One electron on the bare nuclei of C₂H₆O₂Si (SMILES O=C(O)C[SiH3])

The 11 nuclei of C₂H₆O₂Si are fixed by this idealized Z-matrix, in bohr and degrees:
O1
C2 O1 2.3
O3 C2 2.55 O1 120
C4 C2 2.85 O1 129 O3 180
Si5 C4 3.5 C2 116 O1 0
H6 O3 1.85 C2 104 O1 0
H7 C4 2.05 C2 108 O1 120
H8 C4 2.05 C2 108 O1 −120
H9 Si5 2.8 C4 109 C2 180
H10 Si5 2.8 C4 112 C2 −60
H11 Si5 2.8 C4 112 C2 60
One nonrelativistic electron in ℝ³ has H = −½Δ − Σ Zᵢ/rᵢ in atomic units. We enclose the deepest levels of this ion, C₂H₆O₂Si⁴⁷⁺.

Bounds are rounded outwards (lower ones down, upper ones up). Percentages come from the printed numbers.

Near a nucleus Z, the other 10 attract by Φ + U₁ + U₂ + …, where the multipole Uₗ has the angular mean square (Mₗrˡ)²/(2l+1), so M₁ is the field. Its 1s level should be near e = −Z²/2 − Φ. Distances are shown rounded, but all sums use them unrounded.
O1: Φ = 6/2.3 + 8/4.20 + 6/4.65 + 14/5.99 + 1/4.15 + 2×1/5.90 + 1/8.67 + 2×1/6.29 ≈ 9.153, so e ≈ −41.153. The fields, 1.1 from C2, 0.45 from O3, 0.39 from Si5, 0.28 from C4 and 6 more, combine to M₁ = 2.05; M₂ = 0.592 and M₃ = 0.222.
O3: Φ = 8/4.20 + 6/2.55 + 6/4.45 + 14/7.66 + 1/1.85 + 2×1/4.92 + 1/9.60 + 2×1/8.70 ≈ 8.714, so e ≈ −40.714. The fields, 0.92 from C2, 0.45 from O1, 0.30 from C4, 0.29 from H6 and 6 more, combine to M₁ = 1.80; M₂ = 0.470 and M₃ = 0.195.
Si5: Φ = 8/5.99 + 6/5.40 + 8/7.66 + 6/3.5 + 1/8.89 + 2×1/4.54 + 3×1/2.8 ≈ 6.831, so e ≈ −104.831. The fields, 0.49 from C4, 0.22 from O1, 0.21 from C2, 0.14 from O3 and 6 more, combine to M₁ = 0.950; M₂ = 0.171 and M₃ = 0.072.

Cutting space into disjoint balls and their exterior, with Neumann conditions, lowers every level. For a nucleus alone in a ball of radius d, the slopes of hydrogen's regular s and p solutions at Zd give floors, in units of Z²: Si (d = 1) has its first two levels above −0.501×196 and −0.127×196; O (d = 0.7) has its first two levels above −0.503×64 and −0.181×64; C (d = 0.7) has no level under −0.522×36; H (d = 0.6) has no level under −2.557. In C2's ball the others attract by at most Σ Z/(distance − 0.7) ≈ 8/1.6 + 8/1.85 + 6/2.15 + 14/4.70 + 1/2.79 + 2×1/3.29 + 1/6.99 + 2×1/5.65, which rounds up to 16.6. The exterior's potential is harmonic, so it is lowest on some ball's surface. For each ball, here are that attraction, the floors under its first two levels, and the floor under the potential on its surface.
ball | others | first | second | surface
O1 | 11.4 | −43.6 | −23.0 | −22.9
C2 | 16.6 | −35.4 | – | −25.2
O3 | 10.9 | −43.1 | −22.5 | −22.4
C4 | 14.3 | −33.1 | – | −22.9
Si5 | 9.0 | −107.2 | −33.9 | −23.0
H6 (the worst H) | 14.2 | −16.8 | – | −15.9
So at most 3 levels lie under ρ = −35.4, set by C2's first level, and the ground energy is at least −107.2, against −1152 for the united atom. The balls tried give no ρ a full hartree above the 1s levels of C, so those aren't enclosed.

With that count, Temple's lower bound lies about σ²/(−35.4 − e) under the energy of a trial function with variance σ². A plain 1s has σ² ≈ M₁²/Z² + 9M₂²/2Z⁴ + 45M₃²/Z⁶. The factor 1 + Σ Uₗ(1/(lZ²) + r/((l+1)Z)), over l ≤ L, cancels those multipoles and gains about 9M₁²/4Z⁴ + 15M₂²/2Z⁶ + 525M₃²/8Z⁸.
O1: σ² ≈ 2.05²/64 + 0.592²/910 + 0.222²/5825 ≈ 0.066, and with every remainder bounded it is at most 0.067, costing 0.067/5.75 = 0.012. Polarizing gains 0.0023 + 1.0×10⁻⁵ + 1.9×10⁻⁷, and leaves σ² ≤ 0.00060, 5.6×10⁻⁵, 4.3×10⁻⁵ for L = 1, 2, 3.
O3: σ² ≈ 1.80²/64 + 0.470²/910 + 0.195²/5825 ≈ 0.051, and with every remainder bounded it is at most 0.052, costing 0.052/5.31 = 0.0098. Polarizing gains 0.0018 + 6.3×10⁻⁶ + 1.5×10⁻⁷, and leaves σ² ≤ 0.00037, 3.5×10⁻⁵, 2.6×10⁻⁵ for L = 1, 2, 3.
Si5: σ² ≈ 0.950²/196 + 0.171²/8537 + 0.072²/167323 ≈ 0.0046, and with every remainder bounded it is at most 0.0047, costing 0.0047/69.4 = 6.8×10⁻⁵. Polarizing gains 5.3×10⁻⁵ + 2.9×10⁻⁸ + 2.3×10⁻¹⁰, and leaves σ² ≤ 3.9×10⁻⁶, 5.4×10⁻⁸, 2.1×10⁻⁸ for L = 1, 2, 3.

Lehmann's method treats the 3 functions together: if (H−λ)(H−ρ) is negative on the span of m of them, m levels lie between λ and ρ. Terms between sites are bounded by Cauchy–Schwarz. This and Ritz's upper bounds take 0.3 s of interval arithmetic. The table has each level's enclosure without polarization, its widths before rounding as L grows, and the best enclosure.
level | near | L=0 | widths at L=1, 2, 3 | best | width/Φ
1 | Si5 | [−104.831408, −104.831340] | 6×10⁻⁸, 7×10⁻¹⁰, 3×10⁻¹⁰ | [−104.831393511, −104.831393509] | 3×10⁻⁸%
2 | O1 | [−41.165, −41.152] | 0.0001, 9×10⁻⁶, 7×10⁻⁶ | [−41.155254, −41.155246] | 9×10⁻⁵%
3 | O3 | [−40.7239, −40.7141] | 7×10⁻⁵, 6×10⁻⁶, 4×10⁻⁶ | [−40.715987, −40.715981] | 7×10⁻⁵%

The O levels spread over at least 0.439, from O1 up to O3. To more digits O1's e is in [−41.1529207, −41.1529206], so level 2 lies between 0.00232 and 0.00234 below it. The balls' −107.2 was 2.3% too low.